Weighted cluster bounds for the Hubbard model on the chain at n = 1/3

Spin-½ electrons move on an infinite one-dimensional lattice. The bonds are j–(j+1). Each site has two bonds.

  H = −Σ_bonds t T_ij + Σ_sites U d_i,

with T_ij = Σ_σ (c†_iσ c_jσ + h.c.), n_i = n_i↑ + n_i↓ and d_i = n_i↑ n_i↓. Here t = 1 and U = 10. There are n = 1/3 electrons per site, and e is the ground-state energy per site. How well do clusters of 2 to 8 sites, and stars, bound e from below?

Bounds are rounded outwards (lower ones down, upper ones up), and levels are rounded down unless marked “about”. Unless stated otherwise, gaps and percentages come from the printed numbers.

Single bonds. Sharing each site's terms equally among its bonds writes H as a sum of two-site operators h.
  1 per cell: h = −T_12 + 5(d_1 + d_2). Its covalent and even ionic singlets form [[0, −2], [−2, 5]]. With N = 0 to 4 electrons the lowest levels are 0, −1, 2.5 − 0.5√41 ≥ −0.7016, 4 and 10.
A bond holds N = 2/3 on average, and the cheapest mixture has N = 0 and 1, with weights 1/3 and 2/3, so e ≥ 1/3 × (0) + 2/3 × (−1) ≥ −0.6667.

Stars. Give each site its own terms, with μ = −1, and half of each of its bonds. Its neighbours then enter through a single orbital 2, with hopping ½√(Σt²).
  Σt² = 2 × 1², so h = −√0.5 T_12 + 10 d_1 + n_1, with lowest levels 0, 0.5 − 0.5√3 ≥ −0.3661, −0.6405, 6.5 − 0.5√123 ≥ 0.9547 and 12 for N = 0 to 4.
So e ≥ −0.6405 − 1 × 1/3 ≥ −0.9739.

Upper bounds come from trial states. Uncorrelated sites, filled at random so as to minimize just the on-site terms, have energy 0. A Hartree–Fock state (local spins up to 0.17, a net spin of 0.17 per site) gives e ≤ −0.5513. Matrix-product states of bond dimension 16, 40 and 100 give e ≤ −0.5665, −0.5672 and −0.5674. A gap is the distance from a lower bound to −0.5674, relative to the energy 0.5674 gained over the uncorrelated sites.

Anderson's clusters. Averaging a ground state over the lattice's symmetries keeps its energy and gives equivalent terms equal means. So if a cluster operator h has the same total coefficient, for each type of term, as one cell of H − μ Σ n_i, then e − (1/3)μ = ⟨h⟩, which is at least the lowest level λ of h over all sectors of particle number and Sᶻ. Each bound has its own best μ, and a cluster's means refer to a mixture of the lowest states of h with the right density. The table gives the lower bound on e when each total is shared equally, and when the shares are optimized.
row | sites | bonds | largest sector | equal weights | optimized | gap | seconds
(a) | 0 1 2 | 2 | 9 | −0.7072 | −0.6667 | 18% | <0.1
(b) | 0 1 2 3 | 3 | 36 | −0.6345 | −0.6066 | 6.9% | <0.1
(c) | 0 1 2 3 4 | 4 | 100 | −0.6248 | −0.5963 | 5.1% | 0.1
(d) | 0 1 2 3 4 5 | 5 | 400 | −0.6298 | −0.5961 | 5.1% | 0.4
(e) | 0 1 2 3 4 5 6 | 6 | 1225 | −0.6071 | −0.5839 | 2.9% | 1
(f) | 0 1 2 3 4 5 6 7 | 7 | 4900 | −0.6019 | −0.5798 | 2.2% | 9
With equal weights (d) loses to some smaller cluster. Optimized, (c) with 5 sites beats every equal-weight row.

Number the sites as listed, from 1. Row (b) has bonds 12 23 34. Its optimized weights, at μ = −1.21, round to
  h = −0.58(T_12 + T_34)/2 − 0.42 T_23 + 2.82(d_1 + d_4)/2 + 7.18(d_2 + d_3)/2 + 0.29(n_1 + n_4)/2 + 0.92(n_2 + n_3)/2.
With 0, 1, 2, … electrons the lowest levels are about 0.00, −0.202, −0.205, 0.07, 0.78, 2.40, 4.07, 7.92, 12.42. The proved minimum gives e ≥ −0.2054 − 1.21 × 1/3 ≥ −0.6088. A separate certificate, not shown, has less rounded coefficients, and its own minimum over all particle numbers gives −0.6066.

Row (c) has bonds 12 23 34 45. Its optimized weights, at μ = −1.37, round to
  h = −0.33(T_12 + T_45)/2 − 0.67(T_23 + T_34)/2 + 1.5(d_1 + d_5)/2 + 5.07(d_2 + d_4)/2 + 3.43 d_3 + 0.23(n_1 + n_5)/2 + 0.68(n_2 + n_4)/2 + 0.46 n_3.
The levels are about 0.00, −0.140, −0.139, −0.01, 0.29, 0.96, 1.85, 2.85, 5.58, 8.66, 12.74. The proved minimum gives e ≥ −0.1405 − 1.37 × 1/3 ≥ −0.5972. A separate certificate with less rounded coefficients gives −0.5963.

Row (d) has bonds 12 23 34 45 56. Its optimized weights, at μ = −1.12, round to
  h = −0.17(T_12 + T_56)/2 − 0.5(T_23 + T_45)/2 − 0.33 T_34 + 0.61(d_1 + d_6)/2 + 3.33(d_2 + d_5)/2 + 6.06(d_3 + d_4)/2 + 0.03(n_1 + n_6)/2 + 0.37(n_2 + n_5)/2 + 0.72(n_3 + n_4)/2.
The levels are about 0.00, −0.17, −0.223, −0.219, −0.14, 0.09, 0.42, 0.83, 1.46, 3.34, 5.24, 8.49, 12.24. The proved minimum gives e ≥ −0.2228 − 1.12 × 1/3 ≥ −0.5962. Keeping more decimals of the minimum gives −0.5961.

Row (e) has bonds 12 23 34 45 56 67. In its certificate, at μ = −1.15, h is the sum over rows of the coefficient times the average of the operators.
operators | equal share | mean at equal shares (uncertified) | optimized coefficient, rounded
T_ij, total −1:
  T_12, T_67 | 1/3 | 0.56 | −0.16
  T_23, T_56 | 1/3 | 0.69 | −0.35
  T_34, T_45 | 1/3 | 0.63 | −0.49
d_i, total 10:
  d_1, d_7 | 2/7 | 0.0002 | 0.67
  d_2, d_6 | 2/7 | 0.002 | 2.44
  d_3, d_5 | 2/7 | 0.003 | 4.31
  d_4 | 1/7 | 0.003 | 2.58
n_i, total 1.15:
  n_1, n_7 | 2/7 | 0.20 | 0.07
  n_2, n_6 | 2/7 | 0.40 | 0.29
  n_3, n_5 | 2/7 | 0.38 | 0.5
  n_4 | 1/7 | 0.36 | 0.29
The levels are about 0.00, −0.15, −0.201, −0.200, −0.15, −0.01, 0.26, 0.65, 1.06, 1.62, 2.99, 4.41, 6.70, 9.24, 12.30. The proved minimum gives e ≥ −0.2011 − 1.15 × 1/3 ≥ −0.5845. A separate certificate with less rounded coefficients gives −0.5839. Equal weights let ⟨n_2⟩ exceed ⟨n_1⟩ by 0.20, and the optimum brings both to about 0.33.

Reweighting (e) gains 0.0232, or 58% of its gap at equal weights. By the unrounded bounds of separate runs, reweighting only n_i gives 63% of that gain, only d_i gives 17% and only T_ij gives 15%. Reweighting all but n_i gives 29%, all but d_i gives 83% and all but T_ij gives 72%.

The gap 0.0165 of (e) splits among the terms of H by the difference of their uncertified means:
term | coefficient per site | mean in the bound | in the best trial state | part of the gap
T_ij | −1 | 0.5990 | 0.5815 | 0.0175
d_i | 10 | 0.0015 | 0.0014 | −0.0010

Result: −0.5798 ≤ e ≤ −0.5674, a gap of 2.2%. The lower bound comes from row (f), by a separate certificate that is not shown. The best mean-field energy found, −0.5513, is too high by 0.0161 to 0.0285.